A particle in a polyomino of 15 squares with one partition

· · A · · ·
· B C D E ·
· F G H I ·
J K L M N O

A to O are unit squares. A wall of zero thickness stands between F and K. Bound the lowest eigenvalue λ of the continuum −∇² in the lettered region, with ψ = 0 on its walls. Then bound the probabilities of some well-occupied squares.

Bounds, including those on probabilities, are rounded outwards (lower ones down, upper ones up). Gaps and the probabilities' ranges come from the printed bounds.

Enlarging the region lowers λ, so the enclosing 6×4 box gives λ ≥ π²(1/36 + 1/16) ≥ 0.8910. Rounding it into a disc of the same area 15 also lowers it (Faber–Krahn), so λ ≥ 2.4048²π/15 ≥ 1.211. Along a wall-to-wall chord of length ℓ, the kinetic energy is at least π²/ℓ² per unit probability. Summed over the axis-parallel chords through a point, 1/ℓ² is 1/36 + 1/16 = 13/144 in L; 1/16 + 1/16 = 1/8 in C and G; 1/36 + 1/9 = 5/36 in M and N; 1/16 + 1/9 = 25/144 in D, E, H and I; 1/16 + 1/4 = 5/16 in B and F; 1/36 + 1 = 37/36 in J, K and O; and no less in A. So λ ≥ 13π²/144 ≥ 0.8910.

The inscribed 3×3 rectangle CDEGHILMN gives λ ≤ 2π²/9 ≤ 2.194. A better trial state mixes the normalized ground states of two rectangles, each extended by zero: u₁ on CDEGHILMN (3×3, level 2.194) and u₂ on BCDEFGHI (4×2, level 3.085). Where they overlap, (∫uᵢuⱼ, ∫∇uᵢ·∇uⱼ) is (0.722, 1.24) for u₁u₂. These are rounded to the safe side, and ψ = 10u₁ + 3u₂ has ∫ψ² ≥ 152.32 and ∫|∇ψ|² ≤ 321.565, so λ ≤ 2.112.

Hersch's method gives each shared edge its own number p, and adds p∫ψ² over that edge to the energy on one side and −p∫ψ² on the other, which changes nothing in total. Each square then separates into intervals with these Robin coefficients at their ends (∞ at walls), and λ is at least the lowest square's level. The table gives each interval's two coefficients and its ground state, with rounded constants and coordinates measured within the square, and adds up the exact levels, each rounded down.

square | x ends: ground state | y ends: ground state | level ≥
A | (∞, ∞): sin(πx) | (−2.86, ∞): sinh(2.84(1−y)) | 9.869 − 8.069 = 1.800
B | (∞, −1.05): sinh(0.389x) | (−0.27, ∞): sin(1.38(1−y)) | −0.152 + 1.896 = 1.744
C | (1.05, 0.16): cos(0.981x − 0.82) | (−0.36, 2.86): sin(0.884(1−y) + 0.30) | 0.962 + 0.782 = 1.744
D | (−0.16, 0.76): cos(0.630x + 0.25) | (−0.5, ∞): sin(1.17(1−y)) | 0.396 + 1.358 = 1.754
E | (−0.76, ∞): sin(0.828(1−x)) | (−0.61, ∞): sin(1.04(1−y)) | 0.686 + 1.082 = 1.768
F | (∞, −1.38): sinh(1.11x) | (∞, 0.27): sin(1.73y) | −1.231 + 2.978 = 1.747
G | (1.38, −0.13): sin(0.863x + 0.56) | (0.78, 0.36): cos(1.00y − 0.66) | 0.744 + 1.008 = 1.752
H | (0.13, 0.71): cos(0.849x − 0.15) | (0.63, 0.5): cos(1.01y − 0.56) | 0.720 + 1.028 = 1.748
I | (−0.71, ∞): sin(0.906(1−x)) | (0.41, 0.61): cos(0.965y − 0.40) | 0.821 + 0.931 = 1.752
J | (∞, −2.86): sinh(2.84x) | (∞, ∞): sin(πy) | −8.069 + 9.869 = 1.800
K | (2.86, −2.85): sinh(2.85x + 3.2) | (∞, ∞): sin(πy) | −8.123 + 9.869 = 1.746
L | (2.85, −0.17): sin(1.06x + 0.35) | (∞, −0.78): sin(0.795y) | 1.115 + 0.631 = 1.746
M | (0.17, 0.66): cos(0.854x − 0.20) | (∞, −0.63): sin(1.02y) | 0.729 + 1.031 = 1.760
N | (−0.66, 2.86): sin(0.423(1−x) + 0.15) | (∞, −0.41): sin(1.26y) | 0.179 + 1.575 = 1.754
O | (−2.86, ∞): sinh(2.84(1−x)) | (∞, ∞): sin(πy) | −8.069 + 9.869 = 1.800

Hence λ ≥ 1.744, set by B and C. Subdividing tightens this. Each row below uses the optimal p on its grid for the lower bound, and Rayleigh–Ritz with piecewise biquadratic functions for the upper one. Graded parts grow as 1:3:5:… from both ends.

parts per side | numbers p | functions | lower | upper | gap/upper | time
1 | 19 | 39 | 1.751 | 1.878 | 6.8% | 5 ms
2 equal | 98 | 197 | 1.781 | 1.859 | 4.2% | 10 ms
4 equal | 436 | 873 | 1.809 | 1.850 | 2.2% | 30 ms
8 equal | 1832 | 3665 | 1.825 | 1.846 | 1.1% | 0.1 s
8 graded | 1832 | 3665 | 1.8342 | 1.8432 | 0.49% | 0.1 s
16 graded | 7504 | 15009 | 1.8396 | 1.8425 | 0.16% | 0.8 s

The certificate's 1.744 closes 84% of the gap between Faber–Krahn's 1.211 and the upper bound 1.8425.

Add a potential ±v where the ground state has probability P. As a trial state it gives λ(±v) ≤ λ ± vP, so with λ ≤ 1.8425, Hersch's lower bounds on λ(+v) and λ(−v) confine P.

place | v | λ(+v) ≥ | λ(−v) ≥ | proved range of P | best trial state
H | 0.5 | 1.9774 | 1.6869 | 26.9% to 31.2% | 29.1%
G | 0.5 | 1.9331 | 1.7307 | 18.1% to 22.4% | 20.1%
D | 0.5 | 1.8874 | 1.7831 | 8.9% to 11.9% | 10.4%
C | 0.5 | 1.8852 | 1.7828 | 8.5% to 12.0% | 10.1%